Magnetization steps of spins 1/2 on a 10-site fragment of the triangular lattice

All 10 sites have spin s = 1/2. H = Σ J Sᵢ·Sⱼ over 13 bonds:
J = 1 on 1–2, 2–3, 2–4, 3–4, 3–5, 4–5, 5–6, 6–7, 6–8, 7–8, 7–9, 8–9, 9–10
Bound the lowest energy E(S) of each total spin. With M the total Sᶻ, which M are provably the ground state's in H − hM?

Bounds on E(S) are rounded outwards (lower ones down, upper ones up), and the largest ε is rounded up. Gaps, steps and percentages come from the printed numbers.

The polarized state has E(5) = 13×0.25 = 3.25. A magnon Σ uᵢS⁻ᵢ lowers this by ε if εuᵢ = Σⱼ J sⱼ(uᵢ − uⱼ). Here Σⱼ J sⱼ is 0.5 on {1,10} and 1.5 on {2…9}, which leads to ε(ε − 2)²(ε³ − 4ε² + (9/2)ε − 5/4)(ε⁴ − 5ε³ + (15/2)ε² − (13/4)ε + 1/4) = 0. The largest ε is the top root of ε⁴ − 5ε³ + (15/2)ε² − (13/4)ε + 1/4, just under 2.5199. Magnons are bosons whose hard cores and SᶻSᶻ repulsion (J > 0) only raise the energy, so E(5 − k) ≥ 3.25 − 2.5199k, and ε is the saturation field.

For S = 2, split H − (45/29)M into solvable pieces, whose minima add up to a lower bound. S(A) sums the spins on the sites A, and a ⊗ b → c gives the sizes of two spins and of their sum. M′ is a piece's own M:
  (9/29) S₁·S₂ − (9/29)M′ is least at 1/2 ⊗ 1/2 → 0: (9/29)×(−3/4) − (9/29)×0 = −27/116; likewise S₉·S₁₀
  (15/29) S₅·S₆ − (15/29)M′ is least at 1/2 ⊗ 1/2 → 0: (15/29)×(−3/4) − (15/29)×0 = −45/116
  (10/29) S₂·S(1,3) − (15/29)M′ is least at 1/2 ⊗ 1 → 1/2: (10/29)×(−1) − (15/29)×(1/2) = −35/58; likewise S₂·S(1,4), S₉·S(7,10) and S₉·S(8,10)
  (7/29) S₅·S(3,4,6) is least at 1/2 ⊗ 3/2 → 1: (7/29)×(−5/4) = −35/116; likewise S₆·S(5,7,8)
  (13/58) S(2,3,4)² is least at spin 1/2: (13/58)×(3/4) = 39/232; likewise S(7,8,9)²
  (8/29) S(3,4,5)² − (24/29)M′ is least at spin 1/2: (8/29)×(3/4) − (24/29)×(1/2) = −6/29; likewise S(6,7,8)²
  (6/29) S(2,5)·S(3,4) − (6/29)M′ is least at 1 ⊗ 1 → 0: (6/29)×(−2) − (6/29)×0 = −12/29; likewise S(6,9)·S(7,8)
Bonds in several pieces get their full J: 2×10/29 + 9/29 = 1 on 1–2; 13/29 + 10/29 + 6/29 = 1 on 2–3; 16/29 + 13/29 = 1 on 3–4; 16/29 + 7/29 + 6/29 = 1 on 3–5; 15/29 + 2×7/29 = 1 on 5–6 (and bonds equivalent by symmetry). The pieces' fields total 2×15/29 + 9/29 = 39/29 on 1, 10; 2×15/29 + 9/29 + 6/29 = 45/29 on 2, 9; 24/29 + 15/29 + 6/29 = 45/29 on 3…8. The field missing on single spins costs at most 2×(6/29)×(1/2) = 6/29. Subtract the squares' s(s+1) terms, 9/4. The sum is −2×27/116 − 45/116 − 4×35/58 − 2×35/116 + 2×39/232 − 2×6/29 − 2×12/29 − 6/29 − 9/4 = −839/116, so at M = S, E(S) ≥ −839/116 + (45/29)S.

A moment bound minimizes ⟨H⟩ requiring only ⟨O†O⟩ ≥ 0 for spin polynomials O of a given degree (at degree 3, scalars and vectors on connected sites), and that S² acts as S(S+1) in the moments used. From degree 2 it also uses two facts about a sector's lowest state: ⟨[H, Sᵢ·Sⱼ×Sₖ]⟩ = 0, and ⟨[O, [H, O]]⟩ ≥ 0 for O = Σ c Sᵢ·Sⱼ. At S = 2 the sizes are 17 (<0.1 s), 175 (0.1 s) and 276 (0.2 s) moments. Certified bounds on E(S), with the pieces retuned for each S:
S | multiplets | magnons ≥ | pieces ≥ | degree 1 ≥ | degree 2 ≥ | degree 3 ≥ | trial ≤
4 | 9 | 0.730 | 0.625 | −3.401 | 0.726 | 0.730 | 0.731
3 | 35 | −1.790 | −2.000 | −5.109 | −1.493 | −1.459 | −1.455
2 | 75 | −4.310 | −4.130 | −6.148 | −3.193 | −3.141 | −3.133
1 | 90 | −6.830 | −4.750 | −6.593 | −3.994 | −3.982 | −3.980
0 | 42 | −9.350 | −4.750 | −6.751 | −4.046 | −4.040 | −4.039

Relative to the spectrum's width, about 3.25 + 4.039 = 7.289, the worst gaps to the trial energies are 73% for magnons (at S = 0), 14% for pieces (at S = 2), 57% for degree 1 (at S = 4), 0.82% for degree 2 (at S = 2) and 0.11% for degree 3 (at S = 2).

M = S is lowest wherever its trial energy − hS is below the lower bound − hS′ of every other spin S′. That proves these steps below saturation:
  M = 0 between h = 0 and −3.982 + 4.039 = 0.057
  M = 1 between h = −3.98 + 4.04 = 0.06 and −3.141 + 3.98 = 0.839
  M = 2 between h = −3.133 + 3.982 = 0.849 and −1.459 + 3.133 = 1.674
  M = 3 between h = −1.455 + 3.141 = 1.686 and 0.73 + 1.455 = 2.185
  M = 4 between h = 0.731 + 1.459 = 2.19 and 3.25 − 0.731 = 2.519
The widest of these, at 2/5 of the full M, spans 33% of the saturation field.